Traces of powers of H for six Pauli strings on two qubits

Each site has a spin ½ with Pauli matrices X, Y, Z, and a string is a product of these. From symmetries and four moments of the spectrum, bound the lowest eigenvalue E₀ of
  (a) H = −Z₁X₂ + Y₁X₂ + 2X₁Z₂ − 2Z₁Z₂ + Y₁Z₂ + X₁Y₂
  (b) H = −2Z₁X₂ + Y₁X₂ − X₁Z₂ − 2Z₁Z₂ − 2Y₁Z₂ − X₁Y₂
  (c) H = 2Z₁X₂ − 3Y₁X₂ − X₁Z₂ + 3Z₁Z₂ − Y₁Z₂ − X₁Y₂

Bounds are rounded outwards (lower ones down, upper ones up). Percentages come from the rounded numbers as printed.

(a) Let τ be the trace divided by 4, which picks out the constant term. Then τ(H) = 0 and τ(H²) = 1 + 1 + 4 + 4 + 1 + 1 = 12. The commuting pairs give
  2(−Z₁X₂)(2X₁Z₂) = −4Y₁Y₂
  2(−Z₁X₂)(Y₁Z₂) = 2X₁Y₂
  2(−Z₁X₂)(X₁Y₂) = 2Y₁Z₂
  2(Y₁X₂)(2X₁Z₂) = −4Z₁Y₂
  2(Y₁X₂)(−2Z₁Z₂) = −4X₁Y₂
  2(Y₁X₂)(X₁Y₂) = 2Z₁Z₂
  2(−2Z₁Z₂)(X₁Y₂) = −4Y₁X₂
  2(Y₁Z₂)(X₁Y₂) = −2Z₁X₂
so H² = 12 − 4Y₁Y₂ − 2X₁Y₂ + 2Y₁Z₂ − 4Z₁Y₂ + 2Z₁Z₂ − 4Y₁X₂ − 2Z₁X₂. Pairing equal strings, τ(H³) = 2 − 4 − 2·2 + 2 − 2 = −6 and τ(H⁴) = 12² + 4² + 2² + 2² + 4² + 2² + 4² + 2² = 208.

By Samuelson's inequality, a value taken by a fraction w of a list is within √(variance·(1/w − 1)) of its mean. With w = 1/4, E₀ ≥ −√(12·3) = −6.

The same inequality holds for the spectrum of (H − 1)². For (H − a)², the mean is τ(H²) + a² and the variance is τ(H⁴) − τ(H²)² − 4aτ(H³) + 4a²τ(H²). Here the mean is 12 + 1 = 13 and the variance is 208 − 144 + 24 + 48 = 136. So (E₀ − 1)² ≤ 13 + √(136·3) = 13 + 2√102, and E₀ ≥ −4.7619.

The best mixed state proportional to (H − b)² has as its energy the lower root of τ(H²)x² − τ(H³)x − τ(H²)². From 12x² + 6x − 144 = 0, E₀ ≤ −3.7231. To do better, take the state (unnormalized, with Z = 1 on ↑):
  6|↑↑⟩ + (1 − 2i)|↑↓⟩ − 2|↓↑⟩ + (2 − 6i)|↓↓⟩ on sites 1 and 2, with ⟨X₁Y₂⟩ = −64/85, ⟨X₁Z₂⟩ = −52/85, ⟨Y₁X₂⟩ = −16/17, ⟨Y₁Z₂⟩ = 4/85, ⟨Z₁X₂⟩ = 4/17, ⟨Z₁Z₂⟩ = 67/85
This gives ⟨H⟩ = −4/17 − 16/17 + 2·(−52/85) − 2·(67/85) + 4/85 − 64/85 = −398/85 ≤ −4.6823.

Hence −4.7619 ≤ E₀ ≤ −4.6823, a gap of 1.7% of the trial energy's depth below the spectrum's mean (at 0). Numerically (uncertified) E₀ ≈ −4.6989, so the lower bound has 79% of the slack.

(b) Here τ(H²) = 4 + 1 + 1 + 4 + 4 + 1 = 15. The commuting pairs give
  2(−2Z₁X₂)(−X₁Z₂) = 4Y₁Y₂
  2(−2Z₁X₂)(−2Y₁Z₂) = −8X₁Y₂
  2(−2Z₁X₂)(−X₁Y₂) = −4Y₁Z₂
  2(Y₁X₂)(−X₁Z₂) = 2Z₁Y₂
  2(Y₁X₂)(−2Z₁Z₂) = −4X₁Y₂
  2(Y₁X₂)(−X₁Y₂) = −2Z₁Z₂
  2(−2Z₁Z₂)(−X₁Y₂) = 4Y₁X₂
  2(−2Y₁Z₂)(−X₁Y₂) = −4Z₁X₂
so H² = 15 + 4Y₁Y₂ − 12X₁Y₂ − 4Y₁Z₂ + 2Z₁Y₂ − 2Z₁Z₂ + 4Y₁X₂ − 4Z₁X₂. Pairing equal strings, τ(H³) = −2·(−4) + 4 − 2·(−2) − 2·(−4) + 12 = 36 and τ(H⁴) = 15² + 4² + 12² + 4² + 2² + 2² + 4² + 4² = 441.

With w = 1/4, E₀ ≥ −√(15·3) = −3√5 ≥ −6.7083.

The same inequality holds for the spectrum of (H − 5/2)². Here the mean is 15 + 25/4 = 85/4 and the variance is 441 − 225 − 360 + 375 = 231. So (E₀ − 5/2)² ≤ 85/4 + √(231·3) = 85/4 + 3√77, and E₀ ≥ −4.3975.

From 15x² − 36x − 225 = 0, E₀ ≤ −2.8546. To do better, take the state:
  7|↑↑⟩ + (4 + i)|↑↓⟩ + (2 + 3i)|↓↑⟩ + (−3 − 6i)|↓↓⟩ on sites 1 and 2, with ⟨X₁Y₂⟩ = −26/31, ⟨X₁Z₂⟩ = ⟨Z₁Z₂⟩ = 16/31, ⟨Y₁X₂⟩ = −16/31, ⟨Y₁Z₂⟩ = 21/31, ⟨Z₁X₂⟩ = 26/31
This gives ⟨H⟩ = −2·(26/31) − 16/31 − 16/31 − 2·(16/31) − 2·(21/31) + 26/31 = −132/31 ≤ −4.2580.

Hence −4.3975 ≤ E₀ ≤ −4.2580, a gap of 3.3% of the trial energy's depth below the spectrum's mean (at 0). Numerically E₀ ≈ −4.2757, so the lower bound has 87% of the slack.

(c) Here τ(H²) = 4 + 9 + 1 + 9 + 1 + 1 = 25. The commuting pairs give
  2(2Z₁X₂)(−X₁Z₂) = −4Y₁Y₂
  2(2Z₁X₂)(−Y₁Z₂) = 4X₁Y₂
  2(2Z₁X₂)(−X₁Y₂) = 4Y₁Z₂
  2(−3Y₁X₂)(−X₁Z₂) = −6Z₁Y₂
  2(−3Y₁X₂)(3Z₁Z₂) = −18X₁Y₂
  2(−3Y₁X₂)(−X₁Y₂) = 6Z₁Z₂
  2(3Z₁Z₂)(−X₁Y₂) = −6Y₁X₂
  2(−Y₁Z₂)(−X₁Y₂) = −2Z₁X₂
so H² = 25 − 4Y₁Y₂ − 14X₁Y₂ + 4Y₁Z₂ − 6Z₁Y₂ + 6Z₁Z₂ − 6Y₁X₂ − 2Z₁X₂. Pairing equal strings, τ(H³) = 2·(−2) − 3·(−6) + 3·6 − 4 + 14 = 42 and τ(H⁴) = 25² + 4² + 14² + 4² + 6² + 6² + 6² + 2² = 965.

With w = 1/4, E₀ ≥ −√(25·3) = −5√3 ≥ −8.6603.

The same inequality holds for the spectrum of (H − 5/2)². Here the mean is 25 + 25/4 = 125/4 and the variance is 965 − 625 − 420 + 625 = 545. So (E₀ − 5/2)² ≤ 125/4 + √(545·3) = 125/4 + √1635, and E₀ ≥ −5.9668.

From 25x² − 42x − 625 = 0, E₀ ≤ −4.2300. To do better, take the state:
  (1 − 2i)|↑↑⟩ − 5|↑↓⟩ + (3 − 4i)|↓↑⟩ + 2|↓↓⟩ on sites 1 and 2, with ⟨X₁Y₂⟩ = −32/59, ⟨X₁Z₂⟩ = 42/59, ⟨Y₁X₂⟩ = 48/59, ⟨Y₁Z₂⟩ = 4/59, ⟨Z₁X₂⟩ = −22/59, ⟨Z₁Z₂⟩ = −41/59
This gives ⟨H⟩ = 2·(−22/59) − 3·(48/59) − 42/59 + 3·(−41/59) − 4/59 + 32/59 = −325/59 ≤ −5.5084.

Hence −5.9668 ≤ E₀ ≤ −5.5084, a gap of 8.3% of the trial energy's depth below the spectrum's mean (at 0). Numerically E₀ ≈ −5.5254, so the lower bound has 96% of the slack.